The mixture A₅B₄ in a two-dimensional trap, with Coulomb forces

Five bosons A of mass 1 and four bosons B of mass 3 move in ℝ², each with p²/2m + ½mx² (ħ = ω = 1). A pair at distance r has V = 1/r for AA, V = 1.5/r for AB and V = 2.25/r for BB. E is the ground-state energy.

Bounds, including those on the pairs' levels, are rounded outwards (lower ones down, upper ones up). The gap and its percentage come from the printed numbers.

The total mass is 5 + 12 = 17. Post's identity makes H − 1 a sum of pair terms ½wp² + ½kr² + V, with k = mm′/17 and w = (m + m′)²/(17mm′). Bazley's projection certifies their levels.
pair | number | k | w | √(wk) | first order | level ≥
AA | 10 | 1/17 | 4/17 | 0.1176 | 0.1176 + 1.2533 | 0.6841
AB | 20 | 3/17 | 16/51 | 0.2353 | 0.2353 + 2.3025 | 1.3038
BB | 6 | 9/17 | 4/17 | 0.3529 | 0.3529 + 4.8843 | 2.3864
So E ≥ 1 + 10 × 0.6841 + 20 × 1.3038 + 6 × 2.3864 = 48.2354.

The internal kinetic energy of A₅ and B₄ can be reshared, since any normalized mix of pᵢ − P/N, pⱼ − P′/N′ and two species' relative momentum is conjugate to r, with P and P′ their total momenta. A share s from N bosons of total mass M gives like pairs w = 4s/M, and n unlike pairs √w = Σ√(s(N − 1)²/Mn) + √((M + M′)²/17MM′n). A gives 0.29 (was 5/17) to AA and 0.71 (was 12/17) to AB; B gives 0.29 (was 5/17) to AB and 0.71 (was 12/17) to BB (0.47 s to optimize).
pair | w, rounded down | √(wk) | first order | level ≥
AA | 0.29 × 4/5 ≥ 0.23200 | 0.1168 | 0.1168 + 1.2577 | 0.6834
AB | [√(0.71 × 4/25) + √(0.29 × 3/80) + √(17/1200)]² ≥ 0.31399 | 0.2354 | 0.2354 + 2.3020 | 1.3038
BB | 0.71 × 1/3 ≥ 0.23666 | 0.3540 | 0.3540 + 4.8772 | 2.3873
Now E ≥ 1 + 10 × 0.6834 + 20 × 1.3038 + 6 × 2.3873 = 48.2338.

From above take exp(−½Σar²), with a = 0.0051 for AA, 0.046 for AB and 0.072 for BB. A pair has ⟨r²⟩ = R and ⟨1/r⟩ = √(π/R), where R is its resistance in a network of conductances a. Modes within A have stiffness 5 × 0.0051 + 4 × 0.046 = 0.2095 and within B have stiffness 5 × 0.046 + 4 × 0.072 = 0.518. Energies are rounded up.
pair | R | (1/2)a(1/m + 1/m′) | (1/2)kR | ⟨V⟩ | all such pairs
AA | 2/0.2095 ≈ 9.547 | 0.0051 | 0.2808 | 0.5737 | 8.5960
AB | (4/5)/0.2095 + (3/4)/0.518 + 1/0.9200 ≈ 6.3534 | 0.0307 | 0.5606 | 1.0548 | 32.9220
BB | 2/0.518 ≈ 3.861 | 0.0240 | 1.0221 | 2.0296 | 18.4542
With the centre of mass, E ≤ 60.9722.

So 48.2354 ≤ E ≤ 60.9722. The gap 12.7368 is 33% of the trial state's Σ|⟨V⟩| = 39.0, and resharing left a wider one, 12.7384, with its rounded shares and levels. Gaussians of the unrounded widths overshoot the reshared levels by totals of 1.8325 for AA, 6.7262 for AB and 4.1703 for BB, leaving 0.0094 for the trial state's extra kinetic energy and rounding.

Scaling every V gives:
V for AB | A's share to AB | Post | reshared | upper
0.3/r | 0.7 | 21.410 | 21.409 | 23.402
6/r | 0.71 | 109.663 | 109.661 | 150.383